Two electrons in a tilted box with a barrier, in one dimension

Two electrons (ħ = m = 1) move in the continuum between hard walls at x = ±5, in the potential v(x) = 0.05x + 0.5χ[0.25, 0.75], where χ is 1 on its interval and 0 elsewhere. They have the softened Coulomb repulsion w(r) = 2/√(r² + 0.25). E is the lowest singlet, and E′ the lowest triplet.

Bounds, including those on w, one-electron levels and Onsager's cost, are rounded outwards (lower ones down, upper ones up). Tabulated gaps come from the printed numbers.

The lowest one-electron levels are:
orbital | free wavenumber | energy to first order in v | certified at least
1 | (1/10)π | 0.049 + 0.049 | 0.017
2 | (1/5)π | 0.197 + 0.005 | 0.250
3 | (3/10)π | 0.444 + 0.039 | 0.463
4 | (2/5)π | 0.790 + 0.018 | 0.836
Dropping w gives E ≥ 2 × 0.017 = 0.034, and w ≥ w(10) ≥ 0.199 raises that to 0.233.

Onsager: w is positive definite, so the two electrons with countercharges 0.5 and 0.4 at −2.75 and 2.5 have energy ≥ 0, self-terms included. In place of their repulsion, v gains 0.5w(|x + 2.75|) + 0.4w(|x − 2.5|), at a cost of ½(2 + 0.5² + 0.4²)w(0) + 0.2w(5.25) ≤ 4.896. The new levels give E ≥ 2 × 0.987 − 4.896 = −2.922, worse than dropping w.

A preliminary trial state gives E ≤ 0.76. Bazley's inequality w ≥ P[P(w + c)⁻¹P]⁻¹P − c holds for any projection P and shift c > 0. If P keeps the orbital products with energy under the cutoff 0.76 + c, all others stay at or above 0.76, and a finite matrix gives the bound. For the orbitals (1,1) alone, ⟨w⟩ ≈ 1.835 would become 1/0.4697 − 0.7 ≈ 1.429 at c = 0.7. The cutoff 1.46 keeps ten singlets and gives 0.758. The final trial state's main configurations in the first eight orbitals have these uncertified weights.
orbitals | energy | in that matrix's lowest state | in the final trial state
(1,2) | 0.017 + 0.250 = 0.267 | 0.4939 | 0.4940
(1,3) | 0.017 + 0.463 = 0.480 | 0.2366 | 0.2365
(2,2) | 2 × 0.250 = 0.500 | 0.1381 | 0.1380
(1,1) | 2 × 0.017 = 0.034 | 0.1141 | 0.1141
(1,4) | 0.017 + 0.836 = 0.853 | 0.0067 | 0.0067
(3,3) | 2 × 0.463 = 0.926 | 0.0042 | 0.0042
(2,3) | 0.250 + 0.463 = 0.713 | 0.0042 | 0.0042
all others | – | 0.0022 | 0.0023

Rayleigh–Ritz gives upper bounds, and gaps are relative to w's effect, 0.725.
c | cutoff | states | lower | upper | gap | time
0.7 | 1.46 | 10 | 0.75872 | 0.75891 | 0.026% | 40 ms
3 | 3.76 | 29 | 0.7587550 | 0.7587618 | 0.00094% | 40 ms
10 | 10.76 | 82 | 0.7587562 | 0.7587588 | 0.00036% | 60 ms
So 0.7587562 ≤ E ≤ 0.7587588. Even without w, the enclosures of the orbital energies would leave a gap of 2.3×10⁻⁶. The trial state has ⟨w⟩ ≈ 0.425 and largest natural occupations 1.135, 0.854, 0.011, under 0.001.

The same method encloses the other state.
state | bound without w | main orbitals and weight | lower | upper | minus E
lowest triplet | 0.267 | (1,2), 79% | 0.7594961 | 0.7595001 | [0.0007373, 0.0007439]

Other repulsions give:
w | E | E′ − E
0.2/√(r² + 0.25) | [0.20161, 0.20162] | [0.12643, 0.12645]
0.5/√(r² + 0.25) | [0.37254, 0.37256] | [0.03877, 0.03880]
1/√(r² + 0.25) | [0.52928, 0.52930] | [0.00738, 0.00741]
3/√(r² + 0.25) | [0.96246, 0.96247] | [0.00011, 0.00013]